Bottom of the lowest band, from local energies, in a body-centred tetragonal lattice with space group I4/m

A particle in the infinite continuum has H = −∇² + V, where

V = −2.5 C₁ + 0.8 C₂
C₁ = cos x cos y
C₂ = cos(2x + y) cos z + cos(x − 2y) cos z

The coordinates are the phases bᵢ·r of the conventional cell's reciprocal basis, so ∇² = ∂x² + ∂y² + 1.5∂z², with energies in units of ħ²b₁²/2m. Reciprocal vectors G = (h, j, l) have integer entries with h + j + l even, and |G|² = h² + j² + 1.5l². Bound the least energy E₀, which is measured from V's mean.

Bounds are rounded outwards (lower ones down, upper ones up). Percentages come from the printed numbers.

Term by term, V ≥ v = −(2.5×1 + 0.8×2) = −4.1. To improve on E₀ ≥ −4.1, write H = (∇ + ∇S)†·(∇ + ∇S) + ε, with S real and periodic. Here ε = V + ∇²S − |∇S|² is the local energy of exp(−S). The first term is nonnegative and annihilates exp(−S), so min ε ≤ E₀ ≤ max ε (Barta).

Build S from C₁ and C₂. Each symmetrized wave C below has −∇²C = tC, so its coefficient in ∇Cᵢ·∇Cⱼ is that in CᵢCⱼ times (tᵢ + tⱼ − t)/2.

wave | t | size at most
C₁ | 2 | 1
C₂ | 6.5 | 2
C₃ = cos x cos z + cos y cos z | 2.5 | 2
C₄ = cos 2x + cos 2y | 4 | 2
C₅ = cos 2z | 6 | 1
C₆ = cos(2x − y) cos z + cos(x + 2y) cos z | 6.5 | 2
C₇ = cos 2x cos 2y | 8 | 1
C₈ = cos(3x − y) + cos(x + 3y) | 10 | 2
C₉ = cos 3x cos z + cos 3y cos z | 10.5 | 2
C₁₀ = cos(3x + 2y) cos z + cos(2x − 3y) cos z | 14.5 | 2
C₁₁ = cos(3x − y) cos 2z + cos(x + 3y) cos 2z | 16 | 2
C₁₂ = cos(4x + 2y) + cos(2x − 4y) | 20 | 2
C₁₃ = cos(4x + 2y) cos 2z + cos(2x − 4y) cos 2z | 26 | 2

C₁² = 1/4 + (1/4) C₄ + (1/4) C₇, so |∇C₁|² = 1/2 − (1/2) C₇
C₁C₂ = (1/4) C₃ + (1/4) C₆ + (1/4) C₉ + (1/4) C₁₀, so ∇C₁·∇C₂ = (3/4) C₃ + (1/4) C₆ − (1/4) C₉ − (3/4) C₁₀
C₂² = 1/2 + (1/2) C₅ + (1/2) C₈ + (1/2) C₁₁ + (1/4) C₁₂ + (1/4) C₁₃, so |∇C₂|² = 13/4 + (7/4) C₅ + (3/4) C₈ − (3/4) C₁₁ − (7/8) C₁₂ − (13/8) C₁₃

For S = s₁C₁ + s₂C₂, ε has mean −0.5 s₁² − 3.25 s₂², and its terms include C₁ times −2.5 − 2 s₁ and C₂ times 0.8 − 6.5 s₂.

The coefficients −1.25 and 8/65 would make ∇²S cancel V. Tuned for a term-by-term estimate, S = −0.51 C₁ + 0.12 C₂ gives
ε = −0.17685 − 1.48 C₁ + 0.02 C₂ + 0.0918 C₃ − 0.0252 C₅ + 0.0306 C₆ + 0.13005 C₇ − 0.0108 C₈ − 0.0306 C₉ − 0.0918 C₁₀ + 0.0108 C₁₁ + 0.0126 C₁₂ + 0.0234 C₁₃.
The waves add up to at most 2.2801 in size, so E₀ ≥ −2.457.

Tuned for the true minimum, S = −C₁ + 0.07 C₂ gives
ε = −0.515925 − 0.5 C₁ + 0.345 C₂ + 0.105 C₃ − 0.008575 C₅ + 0.035 C₆ + 0.5 C₇ − 0.003675 C₈ − 0.035 C₉ − 0.105 C₁₀ + 0.003675 C₁₁ + 0.0042875 C₁₂ + 0.0079625 C₁₃.
Subdivision proves −1.407 ≤ ε ≤ 0.53 everywhere.

Since min ε is concave in S, it can be maximized numerically, and then proved by subdivision. The listed waves join S in order of their terms' sizes in the last ε above. The shortfall is measured from the upper end of −0.7639 ≤ E₀ ≤ −0.7638, which Ritz's method and a Schur complement give in 577 fully symmetric functions (the ground state is positive, so it has that symmetry).

waves in S | rounded coefficients of C₁, C₂ | E₀ ≥ | relative shortfall | time
C₁ and C₂ | −1.0, 0.06 | −1.403 | 84% | 71 ms
+ C₃, C₇ | −0.98, 0.084 | −1.015 | 33% | 0.2 s
+ C₆, C₉, C₁₀ | −1.1, 0.09 | −0.919 | 20% | 0.8 s
+ C₄, C₅, C₈, C₁₁, C₁₂, C₁₃ | −1.1, 0.10 | −0.868 | 14% | 5.2 s
+ 13 more from the previous row's ε | −1.1, 0.10 | −0.790 | 3.4% | 0.9 s

The dual of the first row minimizes the energy over densities subject only to the uncertainty relation ⟨−∇²⟩ ≥ ⟨C₁⟩²/⟨1/2 − (1/2) C₇⟩ and those for other mixtures of C₁ and C₂. These means are uncertified:

mean of | relaxed density | ground state
C₁ | 0.65 | 0.51
C₂ | −0.72 | −0.21
−∇² | 0.80 | 0.68

Second-order perturbation theory gives −2.5²×(1/4)/2 − 0.8²×(1/2)/6.5 ≈ −0.8305, which is provably too low, by about 8.7% of |E₀|.